Ground state of 6 particles with the Coulomb repulsion 1/r on a prolate spheroid

6 identical classical particles lie on the spheroid ρ² + (z/3)² = 1 (ρ is the distance from the z axis). Each of the 15 pairs adds v = 1/r, with r the straight-line distance. Enclose the lowest energy E₀ over all configurations.

Bounds, including the cost of any other n, are rounded outwards (lower ones down, upper ones up). Gaps come from the printed bounds.

The tangent in r² at r = 4.65 gives v ≥ 0.32258 − 0.004973r² (rounded outwards). All points lie in a ball of squared radius 9, so Σ_pairs r² ≤ 324, and E₀ ≥ 3.22. A regular 6-gon at ρ = 1 has the distances 1, 1.732, 2. Unrounded, they give v = 1.00, 0.577, 0.500, so E₀ ≤ 10.97.

The best of 600 numerical descents (point group D2d), with its particles grouped by place on the meridian, and with distances and energies from the unrounded positions:
particles | ρ | z | azimuths φ (°) | nearest r | Σv within
1 | 0 | 3 | – | 2.026 | 0
2 | 0.917 | 1.194 | 0 180 | 1.835 | 0.545002
2 | 0.917 | −1.194 | 90 270 | 1.835 | 0.545002
1 | 0 | −3 | – | 2.026 | 0
Pairs between rows add 0.987204 (1 with 2), 0.465887 (1 with 3), 0.166667 (1 with 4), 1.472111 (2 with 3), 0.465887 (2 with 4), 0.987204 (3 with 4). The total, verified and rounded up, gives E₀ ≤ 5.63497.

Let K(x, x′) = Σ_m K_m(s, s′) cos m(φ − φ′), s being the place on the meridian. If each K_m is a positive semidefinite form in a few functions of s, then Σ_ij K, with i = j included, is a sum of squares. Subtracting it and sharing the one-body terms among the pairs gives E₀ ≥ 15 min [v − 2K(x, x′) + W(x) + W(x′)] with W = −K(x, x)/5. With functions adapted to the trial configuration above, a semidefinite program picks K at sampled positions, and the minimum is then bounded rigorously on small cells that cover all positions. Its dual, the relaxed optimum, is a pair distribution that no configuration need have. The table gives its (uncertified) particle count and mean z in zones cut midway between the rows above. Gaps are relative to 6a|v′(a)| = 3.28, with a = 1.83 the median nearest distance.
functions for m = 0, 1, … | relaxed optimum | lower bound | gap | seconds
4 1 | 1.87 at 3, 1.13 at 0.8, 1.13 at −0.79, 1.87 at −2.99 | 4.946 | 21% | 6.1
5 2 | 1.37 at 2.94, 1.63 at 0.95, 1.64 at −0.95, 1.36 at −2.95 | 5.499 | 4.1% | 6.5
7 4 2 | 1.06 at 2.99, 1.94 at 1.16, 1.94 at −1.16, 1.06 at −2.99 | 5.6161 | 0.58% | 7.3
9 7 5 2 | 1 at 3, 2 at 1.2, 2 at −1.2, 1 at −3 | 5.63453 | 0.013% | 7.7

Most of the best kernel's gap of 0.00044 is lost in passing from sampled positions to whole cells.

The number n of particles with |z| < 3 cos(7π/32) ≈ 2.319 is 4 in the trial and 4 in the best kernel's relaxed optimum. Once n is fixed, pairs with two, one or no particles there can have separate minima. For n = 4 a new kernel gives 6 × 0.38160428 + 8 × 0.37313102 + 1 × 0.35979212 ≥ 5.63446. One more kernel is made for n = 0 to 3 together and one for n = 5 to 6 together (22 s in all), and each n takes the best bound from any kernel, the earlier ones included:
n | E, at least
0 to 1 | 5.98176
2 | 5.85921
3 | 5.73368
4 | 5.63453
5 | 5.80767
6 | 5.87823
Every ground state thus has n = 4, and any other n costs at least 0.098 more. In all, 5.63453 ≤ E₀ ≤ 5.63497, a gap of 0.013% against the tangent's 74%.